Stability against breakup of charges (+1, −1, +2, −1, −1) of masses (10, 3, 2, 2, 1) in a plane

Five point charges move in a continuous plane, with H = Σ pᵢ²/2mᵢ + Σᵢ<ⱼ qᵢqⱼ/rᵢⱼ and ħ = 1. Particles 1 to 5 have charges +1, −1, +2, −1, −1 and masses 10, 3, 2, 2, 1. E is the bottom of the spectrum, at zero total momentum. Labels such as 12 name groups of particles. Is there a bound state, and by how much?

All bounds are rounded outwards (lower ones down, upper ones up), with T and the required −V rounded up. Percentages come from the printed numbers and, except the first trial function's, are rounded down.

By the HVZ theorem the continuum starts at the lowest breakup into two fragments. A trial energy proves binding only against lower bounds on those. A fragment with no attraction counts as 0, and a pair with attraction −g/r and ν = 1/mᵢ + 1/mⱼ has −2g²/ν. Triples are bounded below by a verified local energy (Barta) or by their pairs, and quadruples by a splitting into triples. Upper bounds come from Gaussians or from their own breakups. Rounded outwards:
12: g = 1, ν = 13/30, energy [−4.6154, −4.6153]
14: g = 1, ν = 0.6, energy [−3.3334, −3.3333]
15: g = 1, ν = 1.1, energy [−1.8182, −1.8181]
23: g = 2, ν = 5/6, energy −9.6
34: g = 2, ν = 1, energy −8
35: g = 2, ν = 1.5, energy [−5.3334, −5.3333]
123: [−9.6138, −9.6000], not shown to be below its pair 23
124: [−4.7093, −4.6803], at least 1.4% below its pair 12
125: [−4.6232, −4.6153], not shown to be below its pair 12
134: [−8.0119, −8.0000], not shown to be below its pair 34
135: [−5.3412, −5.3333], not shown to be below its pair 35
145: [−3.3463, −3.3352], at least 0.053% below its pair 14
234: [−13.4687, −13.4062], at least 39% below its pair 23
235: [−11.7039, −11.6484], at least 21% below its pair 23
345: [−10.2109, −10.1709], at least 27% below its pair 34
1234: [−16.4581, −14.4193]
1235: [−13.6549, −12.1510]
1245: [−4.9432, −4.6803]
1345: [−11.9556, −10.6550]
2345: [−14.0264, −13.4361]

The breakups are:
fragments | their charges | energy
234 + 15 | 0, 0 | [−15.2869, −15.2243]
235 + 14 | 0, 0 | [−15.0373, −14.9817]
345 + 12 | 0, 0 | [−14.8263, −14.7862]
1234 + 5 | +1, −1 | [−16.4581, −14.4193]
2345 + 1 | −1, +1 | [−14.0264, −13.4361]
145 + 23 | −1, +1 | [−12.9463, −12.9352]
125 + 34 | −1, +1 | [−12.6232, −12.6153]
1235 + 4 | +1, −1 | [−13.6549, −12.1510]
1345 + 2 | +1, −1 | [−11.9556, −10.6550]
124 + 35 | −1, +1 | [−10.0427, −10.0136]
123 + 45 | +2, −2 | [−9.6138, −9.6000]
134 + 25 | +2, −2 | [−8.0119, −8.0000]
135 + 24 | +2, −2 | [−5.3412, −5.3333]
1245 + 3 | −2, +2 | [−4.9432, −4.6803]
245 + 13 | −3, +3 | 0
The threshold is in [−16.4581, −15.2243]. If the lowest breakup has oppositely charged fragments, their 1/r tail binds them. So it's enough to get below the breakups whose fragments aren't oppositely charged, which lie at or above −15.2869 (234 + 15).

A first trial function is exp(−Σ aᵢⱼrᵢⱼ²), with a₁₂ = 0.056, a₁₄ = 4.3, a₁₅ = 0.025, a₂₃ = 8.8, a₃₄ = 0.042, a₃₅ = 0.88 and the rest zero. Its kinetic energy is Σaν ≈ (0.056 × 13/30 + 4.3 × 0.6 + 0.025 × 1.1 + 8.8 × 5/6 + 0.042 × 1 + 0.88 × 1.5) ≈ 11.33. Each ⟨1/r⟩ is √(2π/Ω), where Ω is the pair's resistance in a network of conductances aᵢⱼ: Ω₁₂ = 8.236, Ω₁₃ = 8.227, Ω₁₄ = 0.2311, Ω₁₅ = 8.884, Ω₂₃ = 0.1132, Ω₂₄ = 8.309, Ω₂₅ = 1.222, Ω₃₄ = 8.299, Ω₃₅ = 1.111, Ω₄₅ = 8.960. The potential energy is −0.8734 + 2 × 0.8739 − 5.214 − 0.8410 − 2 × 7.450 + 0.8696 + 2.268 − 2 × 0.8701 − 2 × 2.378 + 0.8374 ≈ −22.60. The total, about −11.27, is 32% short of −16.4581.

Sums of such Gaussians, with every aᵢⱼ locally optimized as a random search adds terms, under a growing cap on their widths, give in ball arithmetic the upper bounds U. Margins are relative, and rounded down.
Gaussians | U | margin below −16.4581 | below −15.2243 (no proof) | seconds
1 | −11.17 | −32.2% | −26.7% | 0.09
4 | −13.78 | −16.3% | −9.49% | 0.4
12 | −14.58 | −11.5% | −4.24% | 1.1
35 | −16.4197 | −0.234% | 7.85% | 2.4
100 | −16.6516 | 1.17% | 9.37% | 5.0
300 | −16.7067 | 1.51% | 9.73% | 25
With one Gaussian, this search didn't improve on the function above.

U first passes −16.4581 with 100 Gaussians. The system is bound, by at least 0.248. A separate splitting of H into triples gives E ≥ −21.578, so the binding energy is at most 6.36.

In the last trial state (⟨1/r⟩ is rounded so as to raise the energy, and ⟨r⟩ is uncertified):
pairs | qᵢqⱼ | ⟨1/r⟩ | ⟨r⟩ | ⟨r⟩ of the pair alone
12 | −1 | 5.7882 | 0.353 | 0.217
13 | +2 | 3.2966 | 0.432 | –
14 | −1 | 5.0114 | 0.382 | 0.300
15 | −1 | 3.3433 | 0.550 | 0.550
23 | −2 | 7.6836 | 0.279 | 0.208
24 | +1 | 4.0175 | 0.403 | –
25 | +1 | 2.8842 | 0.579 | –
34 | −2 | 6.2825 | 0.332 | 0.250
35 | −2 | 3.7598 | 0.537 | 0.375
45 | +1 | 2.6869 | 0.610 | –
Its potential energy is thus V ≤ −33.412, and its kinetic energy is found to be T ≤ 7.6249/m₁ + 11.181/m₂ + 12.801/m₃ + 7.0738/m₄ + 2.2802/m₅. For other masses the same state, best dilated, gives E ≤ −V²/(4T). That proves binding if it's below each breakup whose fragments don't have opposite charges, since a 1/r tail binds any that do. For a fragment of three or more, lighter particles keep the lower bound, and ones f times as heavy at worst multiply it by f. For example:
change | T | E ≤ | those breakups ≥ | verdict
m₁ × 0.8 | 16.898 | −16.516 | −15.247 (15 + 234) | bound
m₁ × 1.25 | 16.555 | −16.858 | −15.321 (15 + 234) | bound
m₂ × 0.8 | 17.639 | −15.822 | −15.287 (15 + 234) | bound
m₂ × 1.25 | 15.962 | −17.484 | −18.655 (15 + 234) | undecided
m₃ × 0.8 | 18.308 | −15.244 | −15.287 (15 + 234) | undecided
m₃ × 1.25 | 15.427 | −18.091 | −18.655 (15 + 234) | undecided
m₄ × 0.8 | 17.592 | −15.864 | −15.287 (15 + 234) | bound
m₄ × 1.25 | 16.000 | −17.443 | −18.655 (15 + 234) | undecided
m₅ × 0.8 | 17.278 | −16.152 | −15.038 (14 + 235) | bound
m₅ × 1.25 | 16.252 | −17.172 | −17.964 (14 + 235) | undecided
At the original masses it's enough that −V ≥ 33.166 > √(4 × 16.708 × 16.4581). The repulsions add up to at most 16.19 and can only raise thresholds, so they could all be 1.5% stronger.